Two equal rooms joined by two doors

The hard box 0 < x < 14, 0 < y < 5 has a thin hard wall at x = 7, open for 0 < y < 1 and 2 < y < 4. Bound the lowest levels of the continuum −∇².

Bounds, including those on the lowest level's shift, are rounded outwards (lower ones down, upper ones up). Gaps and the shift come from the printed numbers.

Without the wall, the first levels are 221π²/4900 = 0.4451 and 74π²/1225 = 0.596205. With the doors shut, the first is 74π²/1225 = 0.596205. At energy E, the mode sin qy with q = mπ/5 has κ = √(q² − E), and with unit value at the wall and zero at both ends, its slope drops there by D = 2κ coth 7κ.

Weinstein's method lowers the levels by relaxing ψ = 0 on the wall to the single condition ∫gψ dy = 0. Take g = 5 on (1, 1.25), 4 on (1.25, 1.75), 12 on (1.75, 2), 10 on (4, 4.25) and 2 on (4.25, 5), so that G = ∫g sin qy dy = [5 cos(q) − cos(5q/4) + 8 cos(7q/4) − 12 cos(2q) + 10 cos(4q) − 8 cos(17q/4) − 2 cos(5q)]/q. At E = 0.554:

m | κ | D | G | G²/D ≤
1 | 0.39902i | −2.197 | 6.843 | −21.31
2 | 1.0125 | 2.025 | 2.339 | 2.71
3 | 1.732 | 3.464 | 3.878 | 4.35
4 | 2.4005 | 4.801 | −6.702 | 9.36
5 | 3.052 | 6.104 | −1.366 | 0.31
6 | 3.6957 | 7.391 | −0.697 | 0.07
7 | 4.335 | 8.670 | 1.341 | 0.21
8 | 4.971 | 9.942 | 2.257 | 0.52
9 | 5.606 | 11.21 | −3.045 | 0.83
10 | 6.239 | 12.48 | 0.159 | 0.01

The later terms add at most 2.66, for a total of at most −0.28. A negative total means that the constraint removes the one level below E, so λ₁ ≥ 0.554. From above, let ψ solve −∇²ψ = Eψ in each room. Across the doors it is piecewise linear, with 0 at the ends and 1 at 0.5, 6 at 2.5, 6 at 3 and 5 at 3.5. Its transform is F = [4 sin(q/2) − 2 sin(q) − 12 sin(2q) + 12 sin(5q/2) + 2 sin(3q) + 8 sin(7q/2) − 10 sin(4q)]/q². At E = 0.563:

m | κ | D | F | F²D ≤
1 | 0.41014i | −2.957 | 7.964 | −187.5
2 | 1.008 | 2.016 | −3.722 | 28.0
3 | 1.729 | 3.458 | −3.329 | 38.4
4 | 2.3987 | 4.797 | 4.199 | 84.6
5 | 3.0507 | 6.101 | 0.811 | 4.1
6 | 3.6945 | 7.389 | −0.669 | 3.4
7 | 4.334 | 8.668 | −0.039 | 0.1
8 | 4.970 | 9.940 | −0.184 | 0.4
9 | 5.605 | 11.21 | 1.134 | 14.5
11 | 6.871 | 13.74 | −0.759 | 8.0

The modes that the table skips have F = 0. The later terms add at most 4.4, for a total of at most −1.6. This has the sign of ∫|∇ψ|² − Eψ², so λ₁ ≤ 0.563. With several functions of each kind the sums become matrices, whose negative eigenvalues count the levels. The first row below starts afresh, with a constant g on each piece of wall and a single hat function in each door, and later rows subdivide these, most finely near the wall's tips. Levels that the first row already fixes to within 0.05% are left out.

functions g, ψ | λ₁ | λ₃ | λ₅ | λ₁'s gap/shift | time
2, 2 | 0.547 to 0.569 | 1.014 to 1.087 | 1.719 to 1.762 | 57% | 0.1 s
7, 7 | 0.5547 to 0.5599 | 1.039 to 1.057 | 1.741 to 1.750 | 13% | 0.2 s
14, 14 | 0.5566 to 0.5580 | 1.045 to 1.051 | 1.744 to 1.747 | 3.6% | 0.2 s
31, 31 | 0.55720 to 0.55732 | 1.047 to 1.048 | 1.745 to 1.746 | 0.31% | 0.3 s

The shift of λ₁ from the shut room is 0.03888 to 0.03901, and the table divides by the first. This shift is also the splitting from the lowest odd state, since that ignores the doors.